Positive operators on three qubits: is AB + BA ≥ 0?

X, Y, Z are Pauli matrices, and a string is a product of them. Show that A and B are nonnegative, and decide whether AB + BA ≥ 0, as it would be for numbers.
  (a) A = 6 + X₁X₂ + Z₁X₂ − 4Z₁Z₂; B = 8 + 4X₁Z₃ − 3Z₂Z₃
  (b) A = 6 − 4X₁X₂ − Z₁X₂ − Z₁Z₂; B = 2 + X₁Z₃ + Z₂Z₃
  (c) A = 5 + 2X₁X₂ + Z₁X₂ − Z₁Z₂; B = 4 + 3X₁Z₃ + Z₂Z₃
  (d) A = 8 + 4X₁X₂ − 2Z₁X₂ − 3Z₁Z₂; B = 4 − 3X₁Z₃ − Z₂Z₃

Bounds are rounded outwards (lower ones down, upper ones up).

(a) A sum Σ aP of mutually anticommuting strings squares to Σ a², so it is at least −√(Σ a²). Splitting the terms into such groups,
  Z₁X₂ − 4Z₁Z₂ ≥ −√(1 + 16) = −√17
  X₁X₂ ≥ −1
and A ≥ 5 − √17 ≥ 0.87. Likewise
  4X₁Z₃ − 3Z₂Z₃ ≥ −7 (term by term)
and B ≥ 1. If A and B commuted, that would settle it. But AB − BA = 6iX₁Y₂Z₃ + 8iY₁X₂Z₃ + 6iZ₁Y₂Z₃ − 32iY₁Z₂Z₃.

Anticommuting pairs drop out of the symmetric product: AB + BA = 96 + 8X₂Z₃ + 16X₁X₂ + 16Z₁X₂ + 24Z₁Z₃ − 64Z₁Z₂ + 48X₁Z₃ − 36Z₂Z₃. The question is whether M = AB + BA = 96 + 4H is nonnegative, where H = 2X₂Z₃ + 4X₁X₂ + 4Z₁X₂ + 6Z₁Z₃ − 16Z₁Z₂ + 12X₁Z₃ − 9Z₂Z₃.

Take these blocks side by side (unnormalized, with Z = 1 on ↑):
  2|↑↑⟩ − 3|↑↓⟩ − 6|↓↓⟩ on sites 1 and 2, with ⟨X₁⟩ = 36/49, ⟨Z₁⟩ = −23/49, ⟨X₂⟩ = ⟨Z₁X₂⟩ = −12/49, ⟨Z₂⟩ = −41/49, ⟨X₁X₂⟩ = −24/49, ⟨Z₁Z₂⟩ = 31/49
  |↓⟩ on site 3, with ⟨Z₃⟩ = −1
A term's mean is the product of its parts' means in the blocks. This gives ⟨H⟩ = 2·(−12/49)·(−1) + 4·(−24/49) + 4·(−12/49) + 6·(−23/49)·(−1) − 16·(31/49) + 12·(36/49)·(−1) − 9·(−41/49)·(−1) = −1279/49 ≤ −26.1020. Then ⟨M⟩ = 96 + 4·(−1279/49) = −412/49 ≤ −8.4081, so the inequality is false. M's least eigenvalue (uncertified) is about −8.576.

(b) Grouping the terms,
  −4X₁X₂ − Z₁X₂ ≥ −√(16 + 1) = −√17
  −Z₁Z₂ ≥ −1
and A ≥ 5 − √17 ≥ 0.87. Likewise
  X₁Z₃ + Z₂Z₃ ≥ −2 (term by term)
and B ≥ 0. But AB − BA = 8iX₁Y₂Z₃ − 2iY₁X₂Z₃ + 2iZ₁Y₂Z₃ − 2iY₁Z₂Z₃.

Now AB + BA = 24 − 8X₂Z₃ − 16X₁X₂ − 4Z₁X₂ − 2Z₁Z₃ − 4Z₁Z₂ + 12X₁Z₃ + 12Z₂Z₃. The question is whether M = AB + BA = 24 + 2H is nonnegative, where H = −4X₂Z₃ − 8X₁X₂ − 2Z₁X₂ − Z₁Z₃ − 2Z₁Z₂ + 6X₁Z₃ + 6Z₂Z₃.

Take the state:
  |↑↑↑⟩ − 3|↑↓↑⟩ − |↓↑↑⟩ + 4|↓↓↑⟩ on sites 1, 2 and 3, with ⟨X₁X₂⟩ = 14/27, ⟨X₁Z₃⟩ = −26/27, ⟨Z₁X₂⟩ = 2/27, ⟨Z₁Z₂⟩ = 7/27, ⟨Z₁Z₃⟩ = −7/27, ⟨X₂Z₃⟩ = −14/27, ⟨Z₂Z₃⟩ = −23/27
This gives ⟨H⟩ = −4·(−14/27) − 8·(14/27) − 2·(2/27) + 7/27 − 2·(7/27) + 6·(−26/27) + 6·(−23/27) = −361/27 ≤ −13.3703. Then ⟨M⟩ = 24 + 2·(−361/27) = −74/27 ≤ −2.7407, so the inequality is false. M's least eigenvalue is about −2.803.

(c) Grouping the terms,
  2X₁X₂ + Z₁X₂ ≥ −√(4 + 1) = −√5
  −Z₁Z₂ ≥ −1
and A ≥ 4 − √5 ≥ 1.76. Likewise
  3X₁Z₃ + Z₂Z₃ ≥ −4 (term by term)
and B ≥ 0. But AB − BA = −4iX₁Y₂Z₃ + 6iY₁X₂Z₃ − 2iZ₁Y₂Z₃ − 6iY₁Z₂Z₃.

Now AB + BA = 40 + 12X₂Z₃ + 16X₁X₂ + 8Z₁X₂ − 2Z₁Z₃ − 8Z₁Z₂ + 30X₁Z₃ + 10Z₂Z₃. The question is whether M = AB + BA = 40 + 2H is nonnegative, where H = 6X₂Z₃ + 8X₁X₂ + 4Z₁X₂ − Z₁Z₃ − 4Z₁Z₂ + 15X₁Z₃ + 5Z₂Z₃.

Take these blocks side by side:
  4|↑↑⟩ − 5|↓↑⟩ on sites 1 and 3, with ⟨X₁⟩ = ⟨X₁Z₃⟩ = −40/41, ⟨Z₁⟩ = ⟨Z₁Z₃⟩ = −9/41, ⟨Z₃⟩ = 1
  |↑⟩ + 4|↓⟩ on site 2, with ⟨X₂⟩ = 8/17, ⟨Z₂⟩ = −15/17
This gives ⟨H⟩ = 6·(8/17) + 8·(−40/41)·(8/17) + 4·(−9/41)·(8/17) + 9/41 − 4·(−9/41)·(−15/17) + 15·(−40/41) + 5·(−15/17) ≤ −20.8637. Then ⟨M⟩ ≤ 40 + 2·(−20.8637) = −1.7274, so the inequality is false. M's least eigenvalue is about −1.760.

(d) Grouping the terms,
  4X₁X₂ − 2Z₁X₂ ≥ −√(16 + 4) = −2√5
  −3Z₁Z₂ ≥ −3
and A ≥ 5 − 2√5 ≥ 0.52. Likewise
  −3X₁Z₃ − Z₂Z₃ ≥ −4 (term by term)
and B ≥ 0. But AB − BA = 8iX₁Y₂Z₃ + 12iY₁X₂Z₃ − 4iZ₁Y₂Z₃ + 18iY₁Z₂Z₃.

Now AB + BA = 64 − 24X₂Z₃ + 32X₁X₂ − 16Z₁X₂ + 6Z₁Z₃ − 24Z₁Z₂ − 48X₁Z₃ − 16Z₂Z₃. The question is whether M = AB + BA = 64 + 2H is nonnegative, where H = −12X₂Z₃ + 16X₁X₂ − 8Z₁X₂ + 3Z₁Z₃ − 12Z₁Z₂ − 24X₁Z₃ − 8Z₂Z₃.

Take the state:
  5|↑↑↑⟩ + 3|↓↑↑⟩ − 2|↓↓↑⟩ on sites 1, 2 and 3, with ⟨X₁X₂⟩ = −10/19, ⟨X₁Z₃⟩ = ⟨Z₂Z₃⟩ = 15/19, ⟨Z₁X₂⟩ = ⟨Z₁Z₃⟩ = 6/19, ⟨Z₁Z₂⟩ = 10/19, ⟨X₂Z₃⟩ = −6/19
This gives ⟨H⟩ = −12·(−6/19) + 16·(−10/19) − 8·(6/19) + 3·(6/19) − 12·(10/19) − 24·(15/19) − 8·(15/19) = −718/19 ≤ −37.7894. Then ⟨M⟩ = 64 + 2·(−718/19) = −220/19 ≤ −11.5789, so the inequality is false. M's least eigenvalue is about −11.687.